Chiral Rabi model with a Kerr term: which of two sectors lies lower

A doublet (σz = ±1, σ₊ = σ₋† = |↑⟩⟨↓|) couples to untruncated oscillators a and b. In units of a's quantum,
H = a†a + 0.5b†b + 0.25σz + 0.5a†²a² + 0.6(aσ₊ + a†σ₋) + 0.6(b†σ₊ + bσ₋).
E₁ is the lowest energy among the states that H connects to |0,0,↓⟩ (no quanta in a, none in b), and E₂ the same for |0,1,↓⟩. Enclose E₂ − E₁.

Bounds are rounded outwards (lower ones down, upper ones up), and pivots are rounded down. Gaps come from the printed numbers.

First sector. aσ₊ annihilates |0,0,↓⟩, and b†σ₊ and a†σ₋ alternately generate |0,0,↓⟩, |0,1,↑⟩, |1,1,↓⟩, |1,2,↑⟩, |2,2,↓⟩, …. In this chain d(n) = ⟨n|H|n⟩ and β(n) = ⟨n−1|H|n⟩², counting sites from 0.
|j,j,↓⟩: d(2j) = j + 0.5j − 0.25 + 0.5j(j−1) = 0.5j² + j − 0.25, β(2j) = 0.36j.
|j,j+1,↑⟩: d(2j+1) = j + 0.5(j+1) + 0.25 + 0.5j(j−1) = 0.5j² + j + 0.75, β(2j+1) = 0.36(j+1).
Thus d = −0.25, 0.75, 1.25, 2.25, 3.75, 4.75, 7.25, 8.25, … and β = 0, 0.36, 0.36, 0.72, 0.72, 1.08, 1.08, 1.44, ….

Second sector. aσ₊ annihilates |0,1,↓⟩, and b†σ₊ and a†σ₋ alternately generate |0,1,↓⟩, |0,2,↑⟩, |1,2,↓⟩, |1,3,↑⟩, |2,3,↓⟩, ….
|j,j+1,↓⟩: d(2j) = j + 0.5(j+1) − 0.25 + 0.5j(j−1) = 0.5j² + j + 0.25, β(2j) = 0.36j.
|j,j+2,↑⟩: d(2j+1) = j + 0.5(j+2) + 0.25 + 0.5j(j−1) = 0.5j² + j + 1.25, β(2j+1) = 0.36(j+2).
Thus d = 0.25, 1.25, 1.75, 2.75, 4.25, 5.25, 7.75, 8.75, … and β = 0, 0.72, 0.36, 1.08, 0.72, 1.44, 1.08, 1.8, ….

In the first sector, ψ = (20, −11, 4, −1) has Σψ² = 538 and Σdψ² = −100 + 90.75 + 20 + 2.25 = 13, and the links subtract 2(220√0.36 + 44√0.36 + 4√0.72) ≥ 323.58, so ⟨H⟩ ≤ (13 − 323.58)/538 ≤ −0.577. For any weight q > 0, a link can lower the energy by at most qψ(n)² + (β/q)ψ(n−1)², by a completed square. So H ≥ diag R, with R(n) = d(n) − q(n) − β(n+1)/q(n+1) and q(0) = 0. In the second sector, q(2j) = 2j and q(2j+1) = 0.9(j+2) give
R(2j) = 0.5j² + j + 0.25 − 2j − 0.4 = 0.5j² − j − 0.15,
R(2j+1) = 0.5j² + j + 1.25 − 0.9(j+2) − 0.18 = 0.5j² + 0.1j − 0.73.
Beyond site 3, R(n) ≥ R(4) = −0.15 ≥ x = −0.294, so there the pivots of H − x, eliminated inwards by p(n) = d(n) − x − β(n+1)/p(n+1), are at least q(n). From q(4) = 4, rounding down:
p(3): 3.044 − 0.72/4 → 2.864
p(2): 2.044 − 1.08/2.864 → 1.666
p(1): 1.544 − 0.36/1.666 → 1.327
p(0): 0.544 − 0.72/1.327 → 0.001
All are positive, so E₂ ≥ −0.294 > −0.577 ≥ E₁.

Conversely, for E₂, ψ = (20, −13, 5, −2) has Σψ² = 598 and Σdψ² = 100 + 211.25 + 43.75 + 11 = 366, and the links subtract 2(260√0.72 + 65√0.36 + 10√1.08) ≥ 540.01, so ⟨H⟩ ≤ (366 − 540.01)/598 ≤ −0.29. For E₁, q(2j) = 1.25j and q(2j+1) = 1.25(j+1) give
R(2j) = 0.5j² + j − 0.25 − 1.25j − 0.288 = 0.5j² − 0.25j − 0.538,
R(2j+1) = 0.5j² + j + 0.75 − 1.25(j+1) − 0.288 = 0.5j² − 0.25j − 0.788.
Beyond site 3, R(n) ≥ R(5) = 0.712 ≥ x = −0.58, and from q(4) = 2.5:
p(3): 2.83 − 0.72/2.5 → 2.542
p(2): 1.83 − 0.72/2.542 → 1.546
p(1): 1.33 − 0.36/1.546 → 1.097
p(0): 0.33 − 0.36/1.097 → 0.001
Hence 0.283 ≤ E₂ − E₁ ≤ −0.29 + 0.58 = 0.29.

With more digits, and the two gaps' sum relative to the splitting of about 0.285:
last site kept | E₁ | E₂ | both gaps/splitting | decided | time
1 | [−0.592, −0.531] | [−0.65, −0.23] | 1.7 | no | 4 ms
2 | [−0.5788, −0.5706] | [−0.294, −0.281] | 0.074 | yes | 4 ms
3 | [−0.57859, −0.57763] | [−0.29275, −0.29194] | 0.0062 | yes | 5 ms
4 | [−0.578196, −0.578155] | [−0.292716, −0.292642] | 4.0e-4 | yes | 5 ms
5 | [−0.5781849, −0.5781831] | [−0.2926898, −0.2926881] | 1.2e-5 | yes | 7 ms
So 0.2854933 ≤ E₂ − E₁ ≤ 0.2854968 from the last row, against 0.5 without the coupling. The last row's upper states have ⟨a†a⟩ ≈ 0.0366, ⟨b†b⟩ ≈ 0.262 and ⟨σz⟩ ≈ −0.549, against ⟨a†a⟩ ≈ 0.0412, ⟨b†b⟩ ≈ 1.32 and ⟨σz⟩ ≈ −0.434 (uncertified).

With the couplings scaled by λ:
λ | E₂ − E₁
0.25 | [0.478, 0.479]
0.5 | [0.424, 0.425]
0.75 | [0.356, 0.357]
1 | [0.285, 0.286]
1.25 | [0.217, 0.218]
1.5 | [0.154, 0.155]
2 | [0.0434, 0.0435]